Proving Temple's hypothesis for ¹Σ⁺, ³Σ⁺ and ³Π in He₃H⁵⁺ (line with spacings R, 2R/3 and R, R = 1.25 bohr)

Two electrons move in the continuum around fixed nuclei: He(1), He(2), He(3) and H lie on a line in that order, with spacings R, 2R/3 and R, where R = 1.25. In atomic units Ĥ = h₁ + h₂ + 1/r₁₂, with h = −∇²/2 − 2/r_He(1) − 2/r_He(2) − 2/r_He(3) − 1/r_H. Energies omit the nuclear repulsion, 4/0.8333 + 2/1.25 + 4/1.25 + 2/2.0833 + 4/2.0833 + 2/3.3333 ≈ 13.080. The point group is C∞v, of whose rotations about the z axis only multiples of 45° are used to sort the states. In each of the sectors ¹Σ⁺ (totally symmetric), ³Σ⁺ and ³Π (transforming like x), the levels are E₀ ≤ E₁ ≤ …, with each multiplet counted once. How much repulsion must a bound on E₁ keep for Temple's inequality to bound E₀?

Bounds are rounded outwards (lower ones and ρ down, upper ones up). Gaps and widths come from the printed numbers, and the gaps are rounded up.

For a normalized ψ of K symmetrized correlated Gaussians, λ = ⟨Ĥ⟩ is an upper bound and r = (Ĥ − λ)ψ is the residual. If λ < ρ ≤ E₁, then (Ĥ − E₀)(Ĥ − ρ) ≥ 0, which gives Temple's E₀ ≥ λ − ‖r‖²/(ρ − λ). Even with half its kinetic energy, h is certified to stay above −9.3. So with T the electrons' kinetic energy and any s > 0, Ĥ + c ≥ (T + s)/2 for c = 18.6 + s/2. Dividing the product by Ĥ + c discounts the residual's short wavelengths, and gives the weighted bound E₀ ≥ λ − μ(ρ + c)/(ρ − λ) for a certified μ ≥ 2⟨r|(T + s)⁻¹|r⟩. Both norms are rounded up far enough to cover the rounding of λ.

The states of h below −1.72 are counted by the eigenvalues above 1 of its Birman–Schwinger kernel. Expanding that in 1540 Sturmians, with a bound on the rest, shows that eigenvalue number 16 is at most 0.965, so there are only 15: 7×σ + 3×π + δ. Gaussian orbitals |i⟩ approximate those, and 4×σ + 2×π more, marked °, allow for correlation. Bounds on their residuals prove h ≥ Σ eᵢ|i⟩⟨i| − 1.72(1 − P), where P projects on all 23. These are the main ones used below, with their radius about the centre of charge, their mean inverse distance from each kind of centre (which shows where they sit) and their e:

orbital | √⟨r²⟩ | ⟨1/r_He(1)⟩ | ⟨1/r_He(2)⟩ | ⟨1/r_He(3)⟩ | ⟨1/r_H⟩ | e
1σ | 0.750 | 0.70 | 1.98 | 1.72 | 0.58 | −6.677
2σ | 1.29 | 1.49 | 1.04 | 1.14 | 0.52 | −5.036
3σ | 1.48 | 1.22 | 1.21 | 1.01 | 0.72 | −3.965
1π | 1.38 | 0.60 | 0.92 | 0.84 | 0.49 | −3.378
4σ | 2.0 | 0.57 | 0.67 | 0.99 | 0.90 | −2.834
5σ | 2.0 | 0.51 | 0.74 | 0.61 | 0.71 | −2.573
2π | 1.9 | 0.63 | 0.62 | 0.63 | 0.49 | −2.443
6σ | 2.8 | 0.67 | 0.51 | 0.41 | 0.39 | −1.964
3π | 2.7 | 0.41 | 0.53 | 0.50 | 0.41 | −1.882
7σ | 2.7 | 0.49 | 0.51 | 0.51 | 0.50 | −1.784
4π° | 2.0 | 0.75 | 0.89 | 0.68 | 0.44 | −1.217
9σ° | 2.1 | 0.48 | 1.13 | 0.93 | 0.98 | −1.124
5π° | 1.9 | 0.50 | 0.99 | 1.06 | 0.48 | −1.044
10σ° | 2.0 | 0.88 | 1.79 | 1.04 | 0.47 | −0.616

Without repulsion a configuration has its bare energy, the sum of its e. A state with an electron outside P is only known to lie above −6.677 − 1.72 = −8.397, a ceiling on every bound from these orbitals. Bazley's projection restores part of the repulsion: by Cauchy–Schwarz, 1/r₁₂ is at least the operator that is (Q r₁₂ Q)⁻¹ on a set Q of configurations and 0 elsewhere, so that replacement lowers every level. A bound is set either by an eigenvalue of the matrix inside Q or by something left outside. Q starts from the lowest two configurations. Each later step adds the lowest one outside if that holds the bound down, and otherwise the one that gains most at that step. The first few give a certificate: with their bare energies D on a diagonal and a rounded matrix M ≥ Q r₁₂ Q, completing squares in D + M⁻¹ − x leaves as many negative ones as there are eigenvalues below x. That is done with the exact M⁻¹ and shown rounded, without terms under 0.0005, and rounding M and x can leave it a little below the table's row for the same configurations. The conclusions use each table's last row, and not these short certificates. Each table also shows how far below λ the two bounds on E₀ fall with that ρ, rounded up.

¹Σ⁺ has 11·12/2 (σ⊗σ) + 5·6/2 (π⊗π) + 1·2/2 (δ⊗δ) = 82 configurations. With K = 256 (33 s), λ = −12.0609441, ‖r‖² = 0.229, s = 2, c = 19.6 and μ = 1.45×10⁻⁵.

added to Q | its bare energy | ρ set by | ρ | ρ − λ | Temple gap | weighted gap
nothing |  | 1σ 2σ | −11.713 | 0.3479441 | 0.659 | 0.0003287
(1σ)² | −6.677 − 6.677 = −13.354 | 1σ 2σ | −11.713 | 0.3479441 | 0.659 | 0.0003287
1σ 2σ | −6.677 − 5.036 = −11.713 | Q's matrix | −10.880 | 1.1809441 | 0.194 | 0.0001071
1σ 4σ | −6.677 − 2.834 = −9.511 | Q's matrix | −10.854 | 1.2069441 | 0.190 | 0.0001051
1σ 3σ | −6.677 − 3.965 = −10.642 | Q's matrix | −10.846 | 1.2149441 | 0.189 | 0.0001045
1σ 5σ | −6.677 − 2.573 = −9.250 | Q's matrix | −10.840 | 1.2209441 | 0.188 | 0.0001041
1σ 9σ° | −6.677 − 1.124 = −7.801 | Q's matrix | −10.831 | 1.2299441 | 0.187 | 0.0001034
all 82 |  | Q's matrix | −10.777 | 1.2839441 | 0.179 | 0.0000997

Dropping the repulsion already gives ρ > λ. For the first three, with x = −10.855:

rows of M | rows of M⁻¹, to four decimals | diagonal of D + M⁻¹ − x
0.948  −0.106  −0.140 | 1.0822  0.1161  0.0975 | −1.4168
−0.106  1.221  −0.277 | 0.1161  0.8597  0.1351 | 0.0017
−0.140  −0.277  1.883 | 0.0975  0.1351  0.5582 | 1.9022

The quadratic form is about 1.902(v₃ + 0.051v₁ + 0.071v₂)² − 1.422(v₁ − 0.077v₂)² + 0.0005v₂². Outside Q nothing is below 1σ 3σ at −10.642, so E₁ ≥ −10.855, against the table's −10.854.

³Σ⁺ has 11·10/2 (σ⊗σ) + 5·4/2 (π⊗π) = 65 configurations. With K = 256 (33 s), λ = −11.009645, ‖r‖² = 0.257, s = 5, c = 21.1 and μ = 1.99×10⁻⁵.

added to Q | its bare energy | ρ set by | ρ | ρ − λ | Temple gap | weighted gap
nothing |  | 1σ 3σ | −10.642 | 0.367645 | 0.700 | 0.000567
1σ 2σ | −6.677 − 5.036 = −11.713 | 1σ 3σ | −10.642 | 0.367645 | 0.700 | 0.000567
1σ 3σ | −6.677 − 3.965 = −10.642 | Q's matrix | −9.996 | 1.013645 | 0.254 | 0.000218
2σ 4σ | −5.036 − 2.834 = −7.870 | Q's matrix | −9.988 | 1.021645 | 0.252 | 0.000217
1σ 6σ | −6.677 − 1.964 = −8.641 | Q's matrix | −9.981 | 1.028645 | 0.250 | 0.000216
1σ 10σ° | −6.677 − 0.616 = −7.293 | Q's matrix | −9.972 | 1.037645 | 0.248 | 0.000214
1σ 7σ | −6.677 − 1.784 = −8.461 | Q's matrix | −9.964 | 1.045645 | 0.246 | 0.000212
all 65 |  | Q's matrix | −9.937 | 1.072645 | 0.240 | 0.000208

Dropping the repulsion already gives ρ > λ. For the first three, with x = −9.989:

rows of M | rows of M⁻¹, to four decimals | diagonal of D + M⁻¹ − x
1.593  −0.172  −0.026 | 0.6357  0.0713  0.0138 | −1.0883
−0.172  1.576  −0.221 | 0.0713  0.6510  0.0622 | −0.0020
−0.026  −0.221  2.342 | 0.0138  0.0622  0.4330 | 2.5520

The quadratic form is about 2.552(v₃ + 0.005v₁ + 0.024v₂)² − 1.088(v₁ − 0.065v₂)² + 0.0011v₂². Outside Q nothing is below 1σ 4σ at −9.511, so E₁ ≥ −9.989, against the table's −9.988.

³Π has 11·5 (σ⊗π) + 5·1 (π⊗δ) = 60 configurations. With K = 256 (51 s), λ = −9.326074, ‖r‖² = 0.168, s = 5, c = 21.1 and μ = 5.39×10⁻⁵. This ψ also reaches ³Φ, which Bazley's bound puts above −8.397.

added to Q | its bare energy | ρ set by | ρ | ρ − λ | Temple gap | weighted gap
nothing |  | 1σ 2π | −9.120 | 0.206074 | 0.816 | 0.003134
1σ 1π | −6.677 − 3.378 = −10.055 | 1σ 2π | −9.120 | 0.206074 | 0.816 | 0.003134
1σ 2π | −6.677 − 2.443 = −9.120 | Q's matrix | −8.610 | 0.716074 | 0.235 | 0.000941
1σ 4π° | −6.677 − 1.217 = −7.894 | Q's matrix | −8.593 | 0.733074 | 0.230 | 0.000920
1σ 5π° | −6.677 − 1.044 = −7.721 | Q's matrix | −8.587 | 0.739074 | 0.228 | 0.000913
2σ 3π | −5.036 − 1.882 = −6.918 | Q's matrix | −8.585 | 0.741074 | 0.227 | 0.000911
3σ 2π | −3.965 − 2.443 = −6.408 | Q's matrix | −8.584 | 0.742074 | 0.227 | 0.000910
all 60 |  | Q's matrix | −8.578 | 0.748074 | 0.225 | 0.000903

Dropping the repulsion already gives ρ > λ. For the first three, with x = −8.593:

rows of M | rows of M⁻¹, to four decimals | diagonal of D + M⁻¹ − x
1.540  −0.070  0.069 | 0.6511  0.0187  −0.0192 | −0.8109
−0.070  1.965  −0.465 | 0.0187  0.5409  0.1322 | 0.0139
0.069  −0.465  1.892 | −0.0192  0.1322  0.5617 | 1.2607

The quadratic form is about 1.261(v₃ − 0.015v₁ + 0.105v₂)² − 0.811(v₁ − 0.025v₂)² + 0.0005v₂². Outside Q nothing is below 1σ 3π at −8.559, so E₁ ≥ −8.593.

Below, E₀ is enclosed by λ and the smallest gap. Separate Ritz calculations bound E₁ from above. The width of E₀'s enclosure is given relative to the ionization energy (the ion's ground energy, from a separate trial function, less this level's upper bound: −6.675 + 12.060 = 5.385 for ¹Σ⁺, −6.675 + 11.009 = 4.334 for ³Σ⁺, −6.675 + 9.326 = 2.651 for ³Π).

sector | leading configurations of E₀ → E₁ (uncertified) | E₀ | width | E₁ | E₁ − E₀
¹Σ⁺ | (1σ)² (96%) → 1σ 2σ (91%) | [−12.0610438, −12.0609441] | 0.0019% | [−10.777, −10.718] | [1.283, 1.344]
³Σ⁺ | 1σ 2σ (98%) → 1σ 3σ (98%) | [−11.009853, −11.009645] | 0.0048% | [−9.937, −9.911] | [1.072, 1.099]
³Π | 1σ 1π (98%) → 1σ 2π (98%) | [−9.326977, −9.326074] | 0.034% | [−8.578, −8.541] | [0.748, 0.786]

The second Ritz value of ψ's Gaussians, −9.907 in ³Σ⁺, is above E₁ and would be a false ρ. The lowest triplet is ³Σ⁺, as the same methods give ³Π ≥ −9.326977 and at least −8.397 in every other sector.